Free energy of the spin-½ Ising antiferromagnet in a tilted field on the rutile net at T = 2

The infinite rutile net has sites A to F in each cell (x,y,z). The bonds are A–B(1,0,0), A–C(0,−1,0), A–D, A–D(0,0,−1), A–E, A–E(0,0,−1), B–F, B–F(0,0,−1), C–F, C–F(0,0,−1), D–F(1,−1,0), E–F and their translates, where a bare letter means cell 0. Each site has Pauli matrices X, Y, Z, and H is the sum of ZᵢZⱼ over bonds and −Xᵢ − 2 Zᵢ over sites. Bound f = −T ln tr e^(−H/T) per site.

Bounds are rounded outwards (lower ones down, upper ones up). Gaps and their scale Δ come from the printed numbers, and Δ is rounded up.

Cover the lattice with copies of a tile of N sites. The product of their Gibbs states gives Nf ≤ −T ln tr e^(−H_tile/T) + ⟨cut bonds⟩ (Gibbs–Bogoliubov). For a lower bound, put bonds related by H's symmetries in one class, and divide each coupling in the tile by the share of its class that the tiles keep. H is then the mean of that tiling's symmetric images, and as f is concave in H, Nf is at least the scaled tile's free energy.

The tile 1 = A, 2 = C, 3 = D, 4 = E, 5 = F, 6 = B(1,0,0) has the trace e^(5.67) + e^(4.77) + e^(4.61) + e^(4.05) + e^(3.96) + … ≈ 912.5, and the cut bonds add 0.787, so f ≤ −2.1408. Scaling 1–3, 1–4, 2–5 by 8/3 and 4–5, 1–6 by 2 makes the trace e^(8.35) + e^(6.55) + e^(5.31) + e^(5.25) + e^(4.61) + … ≈ 6019, so f ≥ −2.9009.

Now order the sites by z, then y, then x, then letter. Give each a shield, a few earlier sites, and let h be its bonds to earlier sites plus its field. By strong subadditivity, f is at least the mean over sites of ⟨h⟩ − T[S(site and shield) − S(shield)]. Each term alone is at least −T ln λmax(R), where R is e^(−h/T) traced over the site.
A has the earlier neighbours C(0,−1,0), E(0,0,−1), D(0,0,−1), and R has eigenvalues 2.521 (×4), 5.066 (×3), 12.88.
B has the earlier neighbours A(−1,0,0), F(0,0,−1), and R has eigenvalues 2.255, 3.386 (×2), 7.985. Its shield then grows by A.
C has the earlier neighbour F(0,0,−1), and R has eigenvalues 2.521, 5.066. Its shield then grows by B, D(0,1,−1).
D has the earlier neighbours A, F(1,−1,0), and R has eigenvalues 2.255, 3.386 (×2), 7.985. Its shield then grows by F(0,−1,0).
E has the earlier neighbour A, and R has eigenvalues 2.521, 5.066. Its shield then grows by D, C.
F has the earlier neighbours E, C, B, and R has eigenvalues 2.521 (×4), 5.066 (×3), 12.88.
So −(1/3) ln(12.88 × 7.985 × 5.066 × 7.985 × 5.066 × 12.88) gives f ≥ −4.18. The Markov entropy decomposition instead minimizes that mean over density matrices that agree wherever their images under H's symmetries overlap, with shields grown to k sites. Its gap to the best tiling's f ≤ −2.1408 is given relative to Δ = 1.43, the most that the best lower bound lets f lie below −T ln 2.
k | unknown averages | f ≥ | gap/Δ | time
1 | 104 | −2.8295 | 48% | 0.4 s
2 | 104 | −2.8135 | 47% | 0.3 s
3 | 284 | −2.8074 | 47% | 1 s

These are some uncertified averages in the density matrices that attain those bounds.
average | k = 1 | k = 2 | k = 3
⟨ZZ⟩ on A, B(1,0,0) | −0.826 | −0.854 | −0.865
⟨ZZ⟩ on A, D | −0.826 | −0.849 | −0.865
⟨X⟩ on A | 0.250 | 0.252 | 0.249
⟨Z⟩ on A | −0.793 | −0.858 | −0.882
⟨X⟩ on B | 0.213 | 0.214 | 0.211
⟨Z⟩ on B | 0.880 | 0.923 | 0.938
⟨ZZ⟩ on C(0,−1,0), E(0,0,−1) | 0.952 | 0.924 | 0.905
⟨ZZ⟩ on E(0,0,−1), D(0,0,−1) | 0.952 | 0.883 | 0.904
⟨ZZ⟩ on A(−1,0,0), F(0,0,−1) | 0.938 | 0.928 | 0.937

With translations as the only lattice symmetry, k = 2 gives −2.8188. For comparison, the high-temperature series −T ln 2 − (7/2)T⁻¹ + 8T⁻² − (305/12)T⁻³ is no bound. It is set beside the bounds on f here.
T | k = 2 ≥ | tiles ≤ | series
8 | −5.959 | −5.816 | −5.907
4 | −3.524 | −3.220 | −3.545
2 | −2.814 | −2.140 | −4.313
1 | −2.776 | −1.935 | −21.610
1/2 | −2.776 | −1.963 | −178.680